Raising a lower bound with batches of operators: 6 electrons in 6 orbitals of thiazole with its C2–H7 bond stretched to 2.10 Å

Thiazole (C₃H₃NS, SMILES c1cscn1, with its heavy atoms numbered from the left), with its C2–H7 bond stretched from 1.07 to 2.10 Å. Bond lengths in Å: C1–C2 1.36; C4–N 1.28. We keep 6 electrons in 6 atom-centred combinations of RHF/6-31G orbitals, and freeze the other 38. They are 1 = sp(C2→H7), 2 = s(H7), 3 = p(C4), 4 = p(N), 5 = p(C1), 6 = p(C2).

Let a_p and b_p remove an up and a down electron from orbital p, and E_pq = a_p†a_q + b_p†b_q. Then H = Σ h_pq E_pq + ½ Σ (pq|rs) (E_pq E_rs − δ_qr E_ps) is defined by these rounded integrals, with h_pq = h_qp and (pq|rs) = (qp|rs) = (rs|pq). Any others are set to zero. That can drop small repulsion integrals. With that and the rounding, this H is only a model of the active space. Energies are in millihartree.
h11 = −2022, h22 = −1443, h33 = −1469, h44 = −1727, h55 = −1751, h66 = −1886, h12 = −76, h34 = −160, h35 = −20, h36 = 38, h45 = −128, h46 = −17, h56 = −141
(11|11) = 667, (11|22) = 310, (11|33) = 192, (11|44) = 198, (11|55) = 293, (11|66) = 544, (22|22) = 643, (22|33) = 123, (22|44) = 126, (22|55) = 170, (22|66) = 244, (33|33) = 585, (33|44) = 340, (33|55) = 222, (33|66) = 212, (44|44) = 731, (44|55) = 333, (44|66) = 215, (55|55) = 614, (55|66) = 321, (66|66) = 598
(12|12) = 8, (15|15) = 2, (16|16) = 53, (34|34) = 5, (45|45) = 4, (56|56) = 5
(11|12) = −14, (11|34) = −2, (11|36) = −2, (11|45) = −3, (11|46) = 5, (11|56) = −9, (22|12) = −11, (33|12) = −4, (33|34) = −3, (33|35) = 5, (33|56) = −2, (44|12) = −5, (44|34) = −4, (44|35) = 8, (44|36) = −2, (44|45) = −16, (44|46) = 12, (44|56) = −2, (55|12) = −6, (55|35) = 8, (55|36) = −2, (55|45) = −11, (55|46) = 5, (55|56) = −2, (66|12) = −17, (66|34) = −2, (66|36) = −2, (66|45) = −3, (66|46) = 6, (66|56) = −5
(15|16) = −4

E₀ is the lowest energy of this finite-basis H for 6 electrons with total spin 0. ⟨H⟩ is linear in the moments γ_pq = ⟨E_pq⟩ and Γ(pq|rs) = ⟨E_pq E_rs⟩ − δ_qr γ_ps, the spin-free one- and two-electron reduced density matrices (RDMs). As H is real, we can take the state to be real, with γ_pq = γ_qp and Γ(pq|rs) = Γ(rs|pq) = Γ(qp|sr). Minimizing ⟨H⟩ over all values of the moments that meet a chosen set of necessary conditions is a semidefinite program, and gives a lower bound (the variational 2-RDM method, or bootstrap).

Our operators are the excitations E_pq, the triplet excitations M_pq = √6 b_p†a_q, the singlet pairs S_pq = b_q a_p + b_p a_q, the triplet pairs T_pq = √6 a_q a_p, the hole pairs S† and T†, and c_p = √2 a_p and c†. The square roots only clear fractions. Averaging a state over all directions of its spin leaves γ and Γ unchanged, so we always do so, for trial states too. Then γ and Γ determine the averages of our operators' products.

The N-representability conditions that we impose are:
- Sum rules, two for the number of electrons and one for the total spin: Σ γ_pp = 6, Σ_r Γ(pq|rr) = 5γ_pq and Σ_r Γ(pr|rq) = −γ_pq.
- Box bounds: 0 ≤ γ_pp ≤ 2, 0 ≤ Γ(pp|qq) ≤ 4, and any other γ is within ±1 and Γ within ±2.
- ⟨A†A⟩ ≥ 0 for each single operator A above.
- The square O†O has ⟨O†O⟩ ≥ 0 for every real combination O of the operators in a chosen basis, so that their moment matrix ⟨A†B⟩ is positive semidefinite. It has a block for each type of operator, and the constant 1 counts as type E. Complete blocks give the P (S, T), Q (S†, T†) and G (E, M) conditions.

This H is small enough to diagonalize, so we do that first. To make a trial state, we take the main kets of the exact lowest state, and optimize and round their amplitudes. This trial state, which we don't normalize, gives an upper bound. In its kets, pq creates the singlet pair a_p†b_q† + a_q†b_p†, and pp creates a_p†b_p†.
ψ = 50|12 34 56⟩ + 43|12 44 56⟩ + 36|12 34 55⟩ + 35|12 34 66⟩ + 33|12 44 66⟩ + 31|12 33 56⟩ + 27|11 34 56⟩ + 25|11 34 55⟩ + 25|12 33 55⟩ + 23|11 44 56⟩ + 22|12 44 55⟩ + 22|22 34 56⟩ − 21|12 36 44⟩ − 19|12 36 55⟩ + 19|22 34 66⟩ + 19|22 44 56⟩ + 19|22 44 66⟩ + 18|11 33 55⟩ + 18|11 33 56⟩ + 18|11 34 66⟩ + 17|11 44 66⟩ + 17|12 33 66⟩ − 16|12 46 55⟩ + 15|11 44 55⟩ + 15|12 45 66⟩ − 14|12 35 44⟩ − 14|12 36 45⟩ + 14|22 33 56⟩ − 13|11 36 44⟩ + 13|22 34 55⟩ + 12|12 33 45⟩ + 12|12 33 46⟩ + 12|12 35 66⟩ − 11|11 36 55⟩ − 10|11 35 44⟩ + 9|11 33 45⟩ + 9|11 33 66⟩ − 9|11 46 55⟩ + 9|22 33 55⟩ + 9|22 33 66⟩ − 9|22 36 44⟩ − 9|22 36 55⟩ + 9|22 45 66⟩ − 8|11 36 45⟩ + 8|22 44 55⟩ − 8|22 46 55⟩ + 7|11 33 46⟩ + 7|11 45 66⟩ + 7|22 35 66⟩ + 6|11 35 66⟩ − 6|22 36 45⟩ + 5|16 25 34⟩ + 5|22 33 46⟩ − 5|22 35 44⟩ + 4|16 25 44⟩
Its energy is U ≈ −7080.075, and its correlation energy, counted from the determinant of its most occupied natural orbitals, is 109. The orbitals hold 1.05, 0.95, 0.91, 1.08, 1.00 and 1.00 electrons, each rounded separately. By the gap we mean U minus the lower bound, and by a gain or loss a rise or fall of the lower bound. We also solve with complete blocks beforehand, and use that bound and E₀ to judge our progress and decide when to stop.

We start from the 2 operators that come nearest to annihilating ψ, and add 45 by a quick search that, after each solve, takes the candidate with the highest estimated gain per operator. That gives this basis:
Block E: 1, E11, E21, E22, E33, E34, E36, E43, E44, E45, E46, E51, E53, E54, E55, E56, E61, E64
Block M: M34, M43, M44, M45, M51, M54, M55, M56, M61, M64
Block S: S11, S12, S15, S16, S22, S55, S56, S66
Block S†: S11†, S12†, S22†, S66†
Block T: T12, T34, T46
Block T†: T12†, T34†, T45†, T46†
The bound is then −7180.1.

For a large molecule, one solve for each operator is too slow, so here we add batches of up to 5. A candidate is an operator or small group that would give its block a negative eigenvalue at the minimizer, and its square is that of the lowest eigenvector. In each round we shortlist up to 80 candidates, by cheap estimates that use ψ. Choices are made before rounding, and ties or very near ties are broken arbitrarily. Gains, losses and computed bounds follow from the rounded gaps, so a very small gain or loss shows as zero. Moments, matrix entries, weights and other diagnostics are each rounded from unrounded values, so they can disagree in the last digits, or show as zero when small. Numbers are computed in floating point unless they are called proved. Proved bounds are rounded outwards, and the windows between them come from the printed numbers, as do percentages. By the minimizer we mean the optimal moments, taken near their analytic centre if they aren't unique.

If a square averages to −v at the minimizer, forcing it up to zero should raise the bound by about kv²/2, where k is its stiffness. A new operator often gains more than that, since it allows other squares too. One extra solve gives the stiffness of every square: 1/k = gᵀ(∇²Φ)⁻¹g, where g is the gradient of that average with respect to the independent moments, and Φ = −μ Σ log det is the interior-point solver's barrier, summed over the blocks and scalar inequalities, at the central path's point with μ = gap/200.

Candidates can overlap, if they push the minimizer the same way. With C_ij = g_iᵀ(∇²Φ)⁻¹g_j, the overlap of two is C_ij/√(C_ii C_jj), and a batch's joint estimate is the maximum of w·v − wᵀCw/2 over weights w ≥ 0. We fill batches in several ways: by violation per operator, by estimate per operator, by whatever adds most to the joint estimate per operator, and by estimate within each of the two most promising blocks, if that gives a full batch that is new. To offset the factors √6, we divide the violations in blocks M, T and T† by 3 before comparing them. We then solve again for each batch and keep the best. The gains of single candidates and pairs are shown only for comparison, and the pairs are mostly those with the lowest and highest overlaps.

The dual solution is a certificate: it writes ⟨H⟩ as the bound plus nonnegative terms, such as weighted squares. A term's slack is its value in ψ, so the slacks add up to the gap and show where the bound, or ψ, falls short. In a tight certificate, an operator's square can therefore have a large weight only if the operator nearly annihilates ψ. A certificate's split into squares isn't unique, so squares that we quote in different places can come from different splits.

Round 1. The gap is 100.0.
Slack in each block or other part of the certificate, leaving out any that rounds to zero: single operators 1, E 64, M 16, S 8, S† 3, T 2, T† 6.
Terms with most slack, taking at most one from each block: the square of E44 + 0.91 E55 + 0.85 E33 − 2.94 + … with weight 245 has 39.
The candidates in any of the batches:
add | lowest eigenvector of the enlarged matrix | eigenvalue −v | eigenvector's square in ψ | k | kv²/2 | gain
E12 | 0.6 E11 − 0.5 E12 − 0.4 E56 + 0.2 E36 + … | −0.51 | 0.32 | 0.91 | 0.1 | 21.2
E63 | 0.6 E63 + 0.5 E22 − 0.4 E21 + 0.3 E43 + … | −0.56 | 0.18 | 1.0 | 0.2 | 11.0
E65 | 0.5 E65 − 0.4 E11 − 0.3 E36 + 0.3 E55 + … | −0.44 | 0.19 | 1.0 | 0.1 | 26.8
M35 | 0.5 M35 + 0.5 M45 − 0.4 M54 − 0.3 M44 + … | −0.42 | 0.21 | 2.6 | 0.2 | 1.5
M46 | 0.6 M46 + 0.6 M43 − 0.5 M45 + 0.2 M54 + … | −0.52 | 0.19 | 25 | 3.4 | 7.0
M53 | 0.7 M53 + 0.6 M56 + 0.3 M34 − 0.3 M55 + … | −0.85 | 0.23 | 7.0 | 2.5 | 1.7
M65 | 0.7 M56 + 0.5 M65 + 0.3 M45 − 0.2 M55 + … | −0.25 | 0.072 | 31 | 1.0 | 1.3
M66 | 0.7 M56 + 0.4 M66 + 0.4 M45 + 0.3 M34 + … | −0.24 | 0.090 | 67 | 1.9 | 3.0
S26 | 0.8 S16 − 0.6 S26 − 0.1 S15 | −0.53 | 0.078 | 0.42 | 0.1 | 0.0
S36 | 0.7 S66 + 0.6 S36 − 0.3 S56 − 0.2 S55 + … | −0.74 | 0.091 | 1.0 | 0.3 | 0.6
T15, T16 | 0.7 T15 − 0.7 T16 | −0.32 | 0.25 | 69 | 3.5 | 4.0
T35 | 0.9 T34 − 0.4 T35 − 0.2 T46 | −0.083 | 0.10 | 54 | 0.2 | 0.4
T36 | 0.7 T34 − 0.7 T36 + 0.1 T46 | −0.21 | 0.080 | 12 | 0.3 | 0.2
T56 | 0.8 T34 − 0.5 T46 + 0.3 T56 | −0.040 | 0.088 | 36 | <0.1 | 0.1
Some pairs of them:
one | other | overlap | gain from both
E12 | E65 | 0.45 | 44.0
E12 | M66 | 0.00 | 23.1
M35 | S36 | −0.63 | 2.1
M53 | T36 | 0.47 | 1.8
The batches:
filled by | candidates | sum of estimates | joint estimate | gain
most violated | S36; E63; S26; E12; E65 | 0.8 | 0.5 | 51.6
highest estimates | M46; M53; M66; T15, T16 | 11.3 | 10 | 15.2
best joint estimate | M46; T15, T16; M53; M65 | 10.4 | 10 | 15.8
block M only | M46; M53; M66; M65; M35 | 9.0 | 6.6 | 15.3
block T only | T15, T16; T36; T35; T56 | 4.0 | 4.0 | 4.9
We keep E12, E63, E65, S26 and S36.

Round 2. The gap is 48.4.
Slack by part: single operators 3.6, E 23.4, M 8.7, S 9.5, S† 2.3, T 0.1, T† 0.8.
The candidates in any of the batches:
add | eigenvector | −v | in ψ | k | kv²/2 | gain
E15 | 0.9 E61 + 0.4 E51 − 0.3 E15 | −0.081 | 0.17 | 220 | 0.7 | 1.1
E25 | 0.7 E25 − 0.6 E61 − 0.4 E51 | −0.64 | 0.29 | 0.37 | 0.1 | 0.4
E26 | 0.8 E61 + 0.5 E51 − 0.4 E26 | −0.11 | 0.18 | 1.6 | <0.1 | 0.0
E35 | 0.7 E35 − 0.4 E36 + 0.2 E54 + 0.2 E45 + … | −0.47 | 0.064 | 35 | 3.9 | 6.2
E52 | 0.8 E52 + 0.6 E61 − 0.1 E51 | −0.45 | 0.11 | 1.0 | 0.1 | 0.0
M33 | 0.5 M33 − 0.4 M55 + 0.4 M54 + 0.4 M43 + … | −0.42 | 0.085 | 67 | 5.9 | 7.4
M35 | 0.5 M54 − 0.5 M55 − 0.4 M35 − 0.4 M45 + … | −0.31 | 0.13 | 23 | 1.1 | 3.0
M46 | 0.6 M46 − 0.6 M45 + 0.3 M43 + 0.3 M54 + … | −0.33 | 0.24 | 31 | 1.7 | 3.1
M63 | 0.6 M34 − 0.5 M64 + 0.4 M44 + 0.3 M63 + … | −0.038 | 0.089 | 220 | 0.2 | 0.5
M65 | 0.7 M65 + 0.5 M55 − 0.4 M34 − 0.2 M43 + … | −0.36 | 0.031 | 52 | 3.4 | 6.2
M66 | 0.7 M55 + 0.5 M66 − 0.3 M43 − 0.3 M54 + … | −0.41 | 0.059 | 90 | 7.6 | 10.5
S25 | 0.8 S25 − 0.5 S16 − 0.2 S26 − 0.1 S15 | −0.47 | 0.13 | 0.17 | <0.1 | 1.5
S55† | 0.6 S55† − 0.5 S12† − 0.4 S11† − 0.4 S22† + … | −0.79 | 0.18 | 8.7 | 2.7 | 1.6
S56† | 0.6 S56† − 0.5 S12† − 0.5 S22† + 0.4 S66† + … | −0.89 | 0.15 | 8.1 | 3.2 | 2.8
T56 | 0.8 T56 − 0.5 T46 + 0.4 T34 | −0.21 | 0.030 | 110 | 2.4 | 2.8
Some pairs of them:
one | other | overlap | gain from both
E25 | E26 | −0.97 | 2.3
E35 | M33 | 0.75 | 9.4
M35 | T56 | 0.53 | 4.4
S55† | S56† | 0.81 | 3.0
The batches:
filled by | candidates | sum of estimates | joint estimate | gain
most violated | S56†; S55†; E25; E35; S25 | 9.9 | 7.1 | 12.1
highest estimates | M66; M33; E35; M65; S56† | 24.0 | 12 | 16.2
best joint estimate | M66; S55†; M33; T56; M63 | 18.8 | 14 | 15.5
block M only | M66; M33; M65; M46; M35 | 19.7 | 10 | 15.8
block E only | E35; E15; E52; E25; E26 | 4.8 | 6.1 | 10.6
We keep E35, M33, M65, M66 and S56†. To see why E46 and E35 go together, note that E46|12 34 66⟩ = −E35|12 44 56⟩. These kets have amplitudes 35 and 43 in ψ, so they cancel in E46 + 0.81 E35. Its square averages to 0.14 in ψ, against 0.36 for E46 alone. The new certificate has E35 in the square of E33 + 0.74 E22 − 0.63 E55 − 0.6 E35 − 0.48 E46 − 1.47 + …, with weight 12, and its cross terms with E35 supply 9.2 of the coefficient 16 of Γ(35|55) in ⟨H⟩.

Round 3. The gap is 32.2.
Slack by part: single operators 3.1, E 14.9, M 5.0, S 7.8, S† 1.2, T† 0.2.
Terms with most slack: the square of S16 − 0.39 S15 with weight 33 has 7; the square of E61 + 0.45 E51 with weight 20 has 4.1.
The candidates in any of the batches:
add | eigenvector | −v | in ψ | k | kv²/2 | gain
E52 | 0.8 E52 + 0.6 E61 − 0.1 E51 | −0.38 | 0.11 | 0.49 | <0.1 | 0.0
M11 | 0.5 M55 − 0.5 M56 + 0.4 M65 + 0.3 M11 + … | −0.19 | 0.18 | 4.8 | 0.1 | 3.0
M12 | 0.7 M12 + 0.5 M34 + 0.4 M43 + 0.3 M54 + … | −1.1 | 0.29 | 0.021 | <0.1 | 0.0
M21 | 0.6 M21 + 0.4 M43 + 0.4 M34 + 0.3 M65 + … | −1.1 | 0.35 | 0.027 | <0.1 | 0.0
M22 | 0.5 M55 − 0.5 M56 + 0.4 M65 − 0.3 M22 + … | −0.19 | 0.18 | 4.9 | 0.1 | 3.0
M35 | 0.6 M34 + 0.4 M65 − 0.4 M35 − 0.4 M64 + … | −0.059 | 0.064 | 230 | 0.4 | 0.7
M36 | 0.5 M43 + 0.5 M36 + 0.4 M45 + 0.3 M65 + … | −0.15 | 0.047 | 66 | 0.7 | 1.6
M46 | 0.4 M56 − 0.4 M34 + 0.4 M43 + 0.3 M46 + … | −0.022 | 0.042 | 410 | 0.1 | 0.3
M63 | 0.6 M63 + 0.4 M34 + 0.3 M45 + 0.3 M66 + … | −0.23 | 0.049 | 58 | 1.5 | 1.9
S25 | 0.8 S25 − 0.5 S16 − 0.2 S26 − 0.1 S15 | −0.45 | 0.13 | 0.11 | <0.1 | 1.8
S36† | 0.6 S36† − 0.5 S12† − 0.5 S11† − 0.4 S22† + … | −0.69 | 0.21 | 1.0 | 0.2 | 0.9
S55† | 0.6 S55† − 0.5 S11† − 0.5 S12† + 0.4 S56† + … | −0.25 | 0.042 | 7.8 | 0.2 | 0.7
T13†, T14†, T23†, T24† | 0.5 T24† + 0.5 T14† + 0.5 T23† + 0.5 T13† | −0.29 | 0.047 | 0.12 | <0.1 | 0.0
T56† | 0.7 T34† + 0.6 T56† − 0.4 T45† + 0.3 T46† | −0.047 | 0.033 | 550 | 0.6 | 0.7
Some pairs of them:
one | other | overlap | gain from both
E52 | T13†, T14†, T23†, T24† | −0.17 | 0.0
M11 | M22 | 1.00 | 3.0
M12 | M21 | 0.92 | 3.3
M36 | S36† | 0.06 | 1.9
The batches:
filled by | candidates | sum of estimates | joint estimate | gain
most violated | S36†; S25; E52; M21; M12 | 0.2 | 0.3 | 7.2
highest estimates | M63; M36; T56†; M35; S55† | 3.4 | 2.3 | 3.9
best joint estimate | M63; T56†; S55†; S36†; M11 | 2.6 | 2.5 | 5.3
block M only | M63; M36; M35; M46; M22 | 2.8 | 1.6 | 7.3
block T† only | T56†; T13†, T14†, T23†, T24† | 0.6 | 0.6 | 0.7
We keep M22, M35, M36, M46 and M63.

Round 4. The gap is 24.89.
The off-diagonal moments that lower the minimizer's energy most, relative to ψ, are γ45 = 0.44 (0.40 in ψ; coefficient −256 in ⟨H⟩, counting every term with this moment), Γ(16|61) = −0.80 (−0.57 in ψ; coefficient 53 in ⟨H⟩), γ36 = −0.41 (−0.35 in ψ; coefficient 76 in ⟨H⟩) and Γ(16|16) = −0.05 (0.00 in ψ; coefficient 53 in ⟨H⟩).
The candidates in any of the batches:
add | eigenvector | −v | in ψ | k | kv²/2 | gain
E31 | 0.8 E61 + 0.5 E51 − 0.3 E31 | −0.045 | 0.080 | 100 | 0.10 | 0.29
E52 | 0.7 E52 + 0.7 E61 − 0.07 E51 | −0.39 | 0.11 | 0.49 | 0.04 | 0.00
M12 | 0.7 M12 + 0.4 M34 + 0.4 M43 − 0.2 M63 + … | −1.5 | 0.12 | 0.017 | 0.02 | 0.06
M21 | 0.7 M21 + 0.3 M43 + 0.3 M34 − 0.3 M22 + … | −1.7 | 0.07 | 0.024 | 0.03 | 1.24
M53 | 0.5 M65 + 0.4 M53 − 0.4 M34 + 0.4 M33 + … | −0.031 | 0.053 | 250 | 0.12 | 0.36
S25 | 0.7 S25 − 0.6 S16 − 0.2 S26 − 0.08 S15 | −0.41 | 0.15 | 0.069 | 0.01 | 0.00
S16†, S26† | 0.8 S16† + 0.5 S26† | −0.31 | 0.10 | 2.5 | 0.12 | 0.17
S35† | 0.7 S66† + 0.5 S11† + 0.4 S35† + 0.3 S56† + … | −0.039 | 0.034 | 0.11 | <0.01 | 0.18
S36† | 0.7 S22† − 0.4 S66† + 0.4 S12† + 0.3 S36† + … | −0.055 | 0.037 | 5.6 | 0.01 | 0.21
S55† | 0.6 S55† − 0.5 S11† − 0.5 S12† + 0.4 S56† + … | −0.28 | 0.049 | 5.3 | 0.21 | 0.29
T14†, T15†, T26† | 0.7 T15† − 0.6 T26† + 0.3 T14† | −0.28 | 0.23 | 0.26 | 0.01 | 0.00
T36† | 0.9 T34† − 0.4 T45† − 0.2 T36† − 0.1 T46† | −0.0076 | 0.025 | 1200 | 0.03 | 0.04
T56† | 0.6 T34† − 0.5 T45† + 0.5 T56† + 0.1 T46† | −0.026 | 0.035 | 630 | 0.21 | 0.22
Some pairs of them:
one | other | overlap | gain from both
E52 | S16†, S26† | 0.92 | 0.17
M12 | M21 | 0.92 | 2.35
M21 | S16†, S26† | 0.21 | 1.27
S36† | S55† | −0.42 | 0.51
The batches:
filled by | candidates | sum of estimates | joint estimate | gain
most violated | M21; M12; S25; E52; S55† | 0.31 | 0.27 | 4.52
highest estimates | S55†; T56†; M53; E31; E52 | 0.68 | 0.68 | 1.66
best joint estimate | S55†; T56†; M53; S36†; E52 | 0.59 | 0.71 | 1.37
block S† only | S55†; S16†, S26†; S36†; S35† | 0.34 | 0.43 | 0.96
block T† only | T56†; T36†; T14†, T15†, T26† | 0.25 | 0.23 | 0.42
We keep E52, M12, M21, S25 and S55†. The new certificate has E52 in the square of E61 + 0.72 E52 + 0.23 E51, with weight 14.

Round 5. The gap is 20.37.
Terms with most slack: the square of E33 + 0.9 E44 + 0.23 E54 − 2.15 + … with weight 295 has 2.8; the square of M44 + 0.67 M54 − 0.64 M45 + 0.39 M33 + … with weight 15 has 2.6; the square of S16 − 0.45 S15 − 0.41 S26 + 0.24 S25 with weight 24 has 2.0.
The candidates in any of the batches:
add | eigenvector | −v | in ψ | k | kv²/2 | gain
E31 | 0.8 E61 + 0.6 E52 − 0.3 E31 + 0.1 E51 | −0.047 | 0.064 | 210 | 0.23 | 0.54
E32 | 0.8 E61 + 0.5 E52 − 0.4 E32 + 0.2 E51 | −0.087 | 0.068 | 38 | 0.14 | 0.34
E41 | 0.7 E61 + 0.6 E52 + 0.3 E41 + 0.2 E51 | −0.050 | 0.058 | 410 | 0.51 | 0.69
E42 | 0.7 E61 + 0.5 E52 + 0.4 E42 + 0.3 E51 | −0.060 | 0.047 | 550 | 1.0 | 1.22
E62 | 0.9 E61 + 0.4 E52 + 0.2 E51 − 0.2 E62 | −0.010 | 0.091 | 2100 | 0.11 | 0.19
S13 | 0.9 S16 − 0.3 S15 + 0.3 S13 − 0.2 S25 + … | −0.019 | 0.076 | 880 | 0.16 | 0.19
S36† | 0.5 S11† + 0.5 S12† − 0.4 S36† + 0.4 S22† + … | −0.17 | 0.064 | 3.8 | 0.05 | 0.12
T56† | 0.6 T34† + 0.6 T56† − 0.5 T45† + 0.1 T46† | −0.033 | 0.031 | 790 | 0.43 | 0.45
Some pairs of them:
one | other | overlap | gain from both
E31 | E32 | −0.67 | 1.47
E31 | E42 | −0.06 | 1.35
E31 | S13 | 0.43 | 0.74
E42 | E62 | 0.39 | 1.22
The batches:
filled by | candidates | sum of estimates | joint estimate | gain
most violated | S36†; E32; E42; E41; E31 | 1.93 | 2.5 | 2.17
highest estimates | E42; E41; T56†; E31; S13 | 2.33 | 1.7 | 1.79
best joint estimate | E42; T56†; E31; E32; S36† | 1.85 | 2.8 | 2.53
block E only | E42; E41; E31; E32; E62 | 1.99 | 2.4 | 1.94
We keep E31, E32, E42, S36† and T56†.

Round 6. The gap is 17.84.
Slack by part: single operators 0.1, E 8.9, M 4.7, S 2.6, S† 0.8, T† 0.7.
Off the diagonal, the energy is lowered most by γ45 = 0.44 (0.40 in ψ; coefficient −256 in ⟨H⟩), Γ(16|61) = −0.68 (−0.57 in ψ; coefficient 53 in ⟨H⟩), γ36 = −0.40 (−0.35 in ψ; coefficient 76 in ⟨H⟩) and Γ(16|16) = −0.04 (0.00 in ψ; coefficient 53 in ⟨H⟩).
The candidates in any of the batches:
add | eigenvector | −v | in ψ | k | kv²/2 | gain
E62 | 0.7 E61 + 0.4 E51 − 0.4 E62 + 0.4 E32 + … | −0.0067 | 0.026 | 440 | 0.01 | 0.02
M31, M32, M52, M62 | 0.6 M62 − 0.4 M61 + 0.4 M31 + 0.4 M52 + … | −0.021 | 0.059 | 29 | 0.01 | 0.00
M53 | 0.5 M53 − 0.4 M34 + 0.4 M56 − 0.3 M54 + … | −0.051 | 0.043 | 120 | 0.16 | 0.43
S13 | 0.8 S16 − 0.4 S15 − 0.3 S26 + 0.1 S13 + … | −0.0069 | 0.039 | 2400 | 0.06 | 0.12
S23 | 0.6 S16 + 0.5 S25 − 0.5 S26 − 0.2 S23 + … | −0.012 | 0.038 | 510 | 0.04 | 0.08
S33 | 0.7 S66 − 0.4 S56 + 0.4 S36 + 0.3 S33 + … | −0.043 | 0.043 | 0.47 | <0.01 | 0.19
S33, S34, S44 | 0.5 S33 − 0.5 S34 + 0.4 S66 − 0.3 S56 + … | −0.11 | 0.038 | 2.0 | 0.01 | 1.50
S35 | 0.6 S66 + 0.5 S11 − 0.4 S12 + 0.4 S35 + … | −0.027 | 0.019 | 0.056 | <0.01 | 0.00
S33† | 0.6 S66† + 0.6 S56† + 0.3 S55† + 0.3 S33† + … | −0.045 | 0.058 | 2.0 | <0.01 | 0.12
S44† | 0.7 S66† + 0.6 S56† + 0.3 S55† + 0.3 S44† + … | −0.035 | 0.055 | 2.8 | <0.01 | 0.18
S44†, S45† | 0.6 S55† + 0.5 S45† + 0.4 S44† + 0.4 S56† + … | −0.091 | 0.048 | 1.0 | <0.01 | 1.37
T36† | 0.7 T34† + 0.5 T56† − 0.4 T45† − 0.3 T36† + … | −0.016 | 0.016 | 1100 | 0.14 | 0.23
Some pairs of them:
one | other | overlap | gain from both
E62 | M31, M32, M52, M62 | 0.42 | 0.03
M31, M32, M52, M62 | S23 | 0.66 | 0.08
M53 | S23 | −0.51 | 0.69
M53 | S44†, S45† | 0.01 | 1.77
The batches:
filled by | candidates | sum of estimates | joint estimate | gain
most violated | S33†; S44†, S45†; S33; S35 | 0.00 | 0.01 | 1.58
highest estimates | M53; T36†; S13; S23; E62 | 0.41 | 0.53 | 1.00
best joint estimate | M53; S23; T36†; S13; S44† | 0.40 | 0.53 | 1.33
block M only | M53; M31, M32, M52, M62 | 0.17 | 0.18 | 0.48
block S only | S13; S23; S33, S34, S44 | 0.11 | 0.16 | 1.99
We keep S13, S23, S33, S34 and S44. The operator S34 − 1.1 S33 takes an electron from the antibonding combination of p(N) and p(C4), φ4 − 1.1φ3 (where φ_p is orbital p), which holds only 0.16 electrons. So its square averages to only 0.20 in ψ, against 1.2 for S34 alone. The new certificate has S34 in the square of S33 − 0.85 S34 + 0.41 S44 + 0.14 S36 + …, with weight 29.

Round 7. The gap is 15.85.
The candidates in any of the batches:
add | eigenvector | −v | in ψ | k | kv²/2 | gain
E13 | 0.7 E42 − 0.5 E13 + 0.5 E32 + 0.2 E31 + … | −0.15 | 0.14 | 1.1 | 0.01 | 0.02
E14 | 0.7 E42 + 0.5 E32 − 0.5 E14 + 0.2 E31 + … | −0.21 | 0.17 | 0.73 | 0.02 | 0.01
E62 | 0.7 E61 + 0.7 E52 + 0.2 E42 + 0.09 E62 + … | −0.00061 | 0.057 | 6200 | <0.01 | 0.01
M14, M24, M31, M41 | 0.5 M41 + 0.5 M24 + 0.5 M31 + 0.5 M14 + … | −1.2 | 0.22 | 0.071 | 0.05 | 0.04
M53 | 0.5 M21 + 0.4 M53 − 0.4 M22 + 0.3 M43 + … | −0.045 | 0.032 | 160 | 0.16 | 0.46
S33† | 0.6 S11† + 0.5 S12† − 0.4 S33† + 0.4 S22† + … | −0.18 | 0.11 | 1.8 | 0.03 | 0.08
S33†, S34† | 0.5 S33† + 0.5 S34† − 0.5 S12† − 0.5 S11† + … | −0.72 | 0.034 | 0.25 | 0.06 | 0.22
S44† | 0.6 S44† − 0.5 S12† − 0.5 S11† − 0.4 S22† + … | −0.48 | 0.18 | 0.44 | 0.05 | 0.10
T36, T45, T56 | 0.7 T56 + 0.6 T34 − 0.4 T45 − 0.3 T36 + … | −0.017 | 0.014 | 1300 | 0.19 | 0.26
T36† | 0.7 T34† + 0.5 T56† − 0.4 T45† − 0.2 T36† + … | −0.013 | 0.013 | 2400 | 0.20 | 0.32
Some pairs of them:
one | other | overlap | gain from both
E14 | M14, M24, M31, M41 | 0.93 | 0.04
E62 | M53 | −0.28 | 0.52
S33†, S34† | S44† | 0.87 | 0.40
The batches:
filled by | candidates | sum of estimates | joint estimate | gain
most violated | S44†; S33†, S34†; E14; E13 | 0.14 | 0.06 | 0.40
highest estimates | T36†; M53; T36, T45, T56 | 0.55 | 0.41 | 0.81
best joint estimate | T36†; M53; S44†; E62; S33† | 0.44 | 0.40 | 0.87
block M only | M53; M14, M24, M31, M41 | 0.21 | 0.21 | 0.50
We keep E62, M53, S33†, S44† and T36†. The new certificate has E62 in the square of E61 + 0.86 E52 − 0.28 E32 + 0.1 E62 + …, with weight 18.

Round 8. The gap is 14.98.
The candidates in any of the batches:
add | eigenvector | −v | in ψ | k | kv²/2 | gain
S24 | 0.6 S16 + 0.5 S25 − 0.4 S15 − 0.3 S24 + … | −0.0046 | 0.027 | 830 | 0.01 | 0.02
S35 | 0.6 S35 + 0.4 S11 − 0.4 S12 − 0.3 S44 + … | −0.043 | 0.014 | 0.022 | <0.01 | 0.28
S45 | 0.6 S55 + 0.5 S44 − 0.4 S45 − 0.3 S11 + … | −0.045 | 0.0084 | 0.12 | <0.01 | 0.74
S34† | 0.5 S34† + 0.5 S33† + 0.4 S22† + 0.3 S44† + … | −0.049 | 0.019 | 43 | 0.05 | 0.29
S35† | 0.6 S35† + 0.5 S11† − 0.4 S44† + 0.3 S12† + … | −0.048 | 0.011 | 0.022 | <0.01 | 0.39
S45† | 0.5 S55† + 0.5 S45† + 0.5 S44† − 0.4 S11† + … | −0.043 | 0.010 | 0.060 | <0.01 | 0.45
T36, T45, T56 | 0.7 T56 + 0.6 T34 − 0.4 T45 − 0.3 T36 + … | −0.0075 | 0.014 | 1800 | 0.05 | 0.12
Some pairs of them:
one | other | overlap | gain from both
S35 | S34† | 0.00 | 0.49
S35 | S35† | 0.53 | 0.54
S45 | S45† | −0.94 | 1.00
S34† | S45† | 0.00 | 0.84
The batches:
filled by | candidates | sum of estimates | joint estimate | gain
most violated | S34†; S35†; S45; S45†; S35 | 0.05 | 0.05 | 1.65
highest estimates | S34†; T36, T45, T56; S24 | 0.11 | 0.12 | 0.52
best joint estimate | S34†; T36, T45, T56; S24 | 0.11 | 0.12 | 0.52
We keep S35, S45, S34†, S35† and S45†.

With 40 operators added, the bound is −7093.41 and the gap is 13.33. We stop here to keep the program small.

To judge what completing one block would gain, we can add up kv²/2 over the negative eigenvectors that it would have at the last minimizer:
block | lowest eigenvalue | Σ kv²/2 | gain
E | −0.062 | 0.01 | 1.11
M | −0.055 | <0.01 | 0.24
S | −0.022 | <0.01 | 0.29
S† | −0.029 | 0.18 | 0.66
T | −0.0092 | 0.09 | 0.16
T† | −0.000067 | <0.01 | 0.00
Completing every block, which gives all of P, Q and G, would leave a gap of 11.15. Adding the T1 and T2 conditions as well, ⟨O†O + OO†⟩ ≥ 0 for every cubic O, would leave 4.14.

The sum-of-squares certificate for the conditions that we chose, rounded to rational numbers and verified in exact arithmetic, proves E₀ ≥ −7093.41. These are some of its main squares:
weight | operator | slack
347 | E33 + 0.7 E44 + 0.29 E22 − 2.28 + … | 2.0
266 | E22 + 0.24 E12 − 0.19 E21 − 1.42 + … | 0.6
171 | E55 + 0.46 E44 − 0.29 E56 − 1.33 + … | 0.8
52 | S44 − 0.56 S34 − 0.39 S45 − 0.29 S35 + … | 0.5
27 | M43 − 0.65 M34 − 0.63 M44 + 0.46 M33 + … | 0.5
16 | M56 − 0.74 M55 + 0.4 M54 − 0.31 M34 + … | 0.7
The operator S44 − 1.1 S34 takes an electron from the antibonding combination of p(N) and p(C4), φ4 − 1.1φ3, which holds only 0.16 electrons. So its square averages to only 0.27 in ψ, against 0.86 for S44 alone.
Note that M43|12 33 56⟩ = M44|12 34 56⟩. These kets have amplitudes 31 and 50 in ψ, so they cancel in M43 − 0.62 M44. Its square averages to 0.17 in ψ, against 0.79 for M43 alone.
Note that M56|12 34 66⟩ = M55|12 34 56⟩. These kets have amplitudes 35 and 50 in ψ, so they cancel in M56 − 0.7 M55. Its square averages to 0.24 in ψ, against 1.0 for M56 alone.

With the trial state, we have proved −7093.41 ≤ E₀ ≤ −7080.07, a window of 13.34, or 12% of ψ's correlation energy. Our earlier diagonalization gave E₀ ≈ −7084.00, so the lower bound is off by 9.41 and the upper by 3.93.